Error bounds on the spin population of C1 in the pentadienyl radical

The pentadienyl radical, C₅H₇, is the planar all-trans zigzag CH₂–CH–CH–CH–CH₂, numbered 1 to 5 in that order. Its chain bonds lie in the yz plane at ±30° to +y, with the even atoms towards +z, and all its angles are 120°. Its bonds, and their symmetric copies, are C1–C2 = 1.37, C2–C3 = 1.42 and C–H = 1.09 Å. Ĥ is the Coulomb Hamiltonian of 5 π electrons (32 more are frozen) in 5 orbitals: π₁² π₂² π₃¹ of Hartree–Fock (ROHF) in cc-pVDZ, and the 2 virtual π combinations closest to the STO-3G space. Its rounded integrals define a finite-basis problem, not the continuum one. Energies are in mEh, with totals counted from E(ROHF) = −193.351 Eh. The spin-averaged Fock levels are π₁ −445 (25% each on C2 and C4), π₂ −360 (26% each on C1 and C5), π₃ −97 (57% on C3), π₄ 272 (26% each on C2 and C4) and π₅ 390 (25% each on C2 and C4). Percentages are uncertified weights of orbitals on atoms and, below, of vectors in excitations i → a of the ROHF determinant (only the largest are listed).

ψ is the lowest of 39 ²B₁ states (in C₂v), and A is the spin population of C1, n↑ − n↓ on that atom for the largest S_z, averaged over its C₂v images. Operators are projected on these states. Atomic orbitals are the valence STO-3G functions, projected on the active orbitals and Löwdin-orthogonalized. Enclose ⟨A⟩ in ψ from the means E, a and standard deviations σ, Δ of Ĥ, A in trial states φ: Ritz vectors in the Hartree–Fock determinant's Krylov spaces. A sharp floor under the second level may be used. Bounds are rounded outwards. Widths are taken from the printed bounds; other table entries, intermediate steps and diagnostics use unrounded values.

As an exception, ratios quoted in the text come from the printed numbers. Bounds on sin θ are rounded up, and the worst-case cos θ down.

The one-electron matrix of n↑ has the rounded eigenvalues 0 (×3), 0.5 (×2). Filling the unrounded ones from either end with 3 up spins and 2 down spins gives A₋ = −1 ≤ A ≤ A₊ = 1. The determinant's Δ² = 0.341² is 36% π₂ → π₄, 28% π₁ → π₃ and 25% π₃ → π₅, and its σ² = 196² is 27% π₁ π₂ → π₄ π₅, 15% π₁ → π₅ and 14% π₂² → π₄². The second ²B₁ level (53% π₁ → π₃), rounded down, is β = 121. A verified Cholesky factorization of Ĥ − β plus a rank-one term proves that only ψ lies below it (this step needs the whole matrix, and is not timed below).

Write ψ = φ cos θ + χ sin θ, with χ ⊥ φ. Any admixture of levels above β adds to the spread of φ's energy, so (Temple, Eckart) tan θ ≤ σ/(β − E), which for Krylov 2 is 76.51/(121 + 53.3): at worst, sin θ = 0.4020 and cos θ = 0.9156. If B ⪰ 0 has mean b in φ, Cauchy–Schwarz gives ⟨B⟩ ≥ ⟨ψ|B|φ⟩²/b ≥ (b cos θ − Δ sin θ)²/b for a positive bracket (Weinhold). Here a = 0.273 and Δ = 0.3694. For B = A + 1 the bracket is 1.273×0.9156 − 0.3694×0.4020 = 1.017, so ⟨A⟩ ≥ −1 + 1.017²/1.273 ≈ −0.19. For B = 1 − A the bracket is 0.727×0.9156 − 0.3694×0.4020 = 0.517, so ⟨A⟩ ≤ 1 − 0.517²/0.727 ≈ 0.64.

The same steps for each trial state, with the milliseconds taken to find it, give:
φ | dimension | ms | E | σ | a | Δ | sin θ ≤ | lower | upper
ROHF | 1 | <0.1 | 0.0 | 196 | 0.218 | 0.341 | 0.851 | −0.90 | 0.99
Krylov 2 | 2 | 0.2 | −53.3 | 76.5 | 0.273 | 0.369 | 0.402 | −0.19 | 0.64
Krylov 4 | 4 | 0.3 | −61.1 | 19.9 | 0.326 | 0.364 | 0.109 | 0.23 | 0.42
Krylov 6 | 6 | 0.4 | −61.9 | 7.70 | 0.359 | 0.352 | 0.0421 | 0.327 | 0.390
Krylov 8 | 8 | 0.5 | −62.0 | 1.20 | 0.3668 | 0.349 | 0.00654 | 0.3621 | 0.3714
Krylov 12 | 12 | 0.6 | −62.0 | 0.0327 | 0.36686 | 0.349 | 0.000179 | 0.36673 | 0.36699

The ROHF value, 0.217534, is first excluded by Krylov 4, and Krylov 12 proves that correlation in this space raises ⟨A⟩ by 0.14919 to 0.14946. ⟨A⟩ is positive, as Krylov 4 is the first to prove. The width at Krylov 12 is 0.17% of 0.149, the distance from ROHF's 0.218 to the uncertified true 0.367.

Diagonalization (uncertified) gives E₀ = −62.02 and ⟨A⟩ = 0.366860, and locates the slack. For some of the trial states, the table compares the bound on sin θ that an exact E₀ would allow with the true value, and then shows what the error χ is made of and how much it changes ⟨A⟩:
φ | E − E₀ | Eckart's √((E − E₀)/(β − E₀)) | true sin θ | χ | cosine of χ and (A − a)φ | linear term, sin 2θ ⟨χ, Aφ⟩ | ⟨A⟩ − a
Krylov 2 | 8.7 | 0.22 | 0.15 | 82% singles | 0.87 | 0.095 | 0.094
Krylov 4 | 0.90 | 0.071 | 0.063 | 82% singles | 0.92 | 0.042 | 0.041
Krylov 6 | 0.099 | 0.024 | 0.016 | 85% singles | 0.65 | 0.0074 | 0.0074
Krylov 8 | 0.0017 | 0.0031 | 0.0017 | 53% singles | 0.058 | 6.7×10⁻⁵ | 6.7×10⁻⁵

At Krylov 4, the bound on sin θ is 1.7 times the truth: it allows for an error only 183 above E₀, while the root-mean-square excitation is 316.

With Krylov 12's sin θ ≤ 0.000179, the same quantity at some other places (* averaged over equivalent places) is bounded too:
place | range | ROHF | a | Δ | lower | upper
C2* | [−1, 1] | 0.0003 | −0.13319 | 0.226 | −0.13327 | −0.13310
C3 | [−1, 1] | 0.5642 | 0.53266 | 0.562 | 0.53245 | 0.53286

This proves the order C2 < C1 < C3.

Varying C1–C2, with new orbitals, Krylov 12 gives:
C1–C2 | β − E | σ | sin θ ≤ | range | a | Δ | lower | upper
1.20 Å | 228 | 0.0280 | 0.000123 | [−1, 1] | 0.24510 | 0.373 | 0.24500 | 0.24520
1.37 Å | 183 | 0.0327 | 0.000179 | [−1, 1] | 0.36686 | 0.349 | 0.36673 | 0.36699
1.50 Å | 169 | 0.0213 | 0.000126 | [−1, 1] | 0.46097 | 0.302 | 0.46089 | 0.46105
1.60 Å | 166 | 0.0423 | 0.000256 | [−1, 1] | 0.51747 | 0.258 | 0.51733 | 0.51760

So ⟨A⟩ rises at each step from 1.20 Å to 1.60 Å.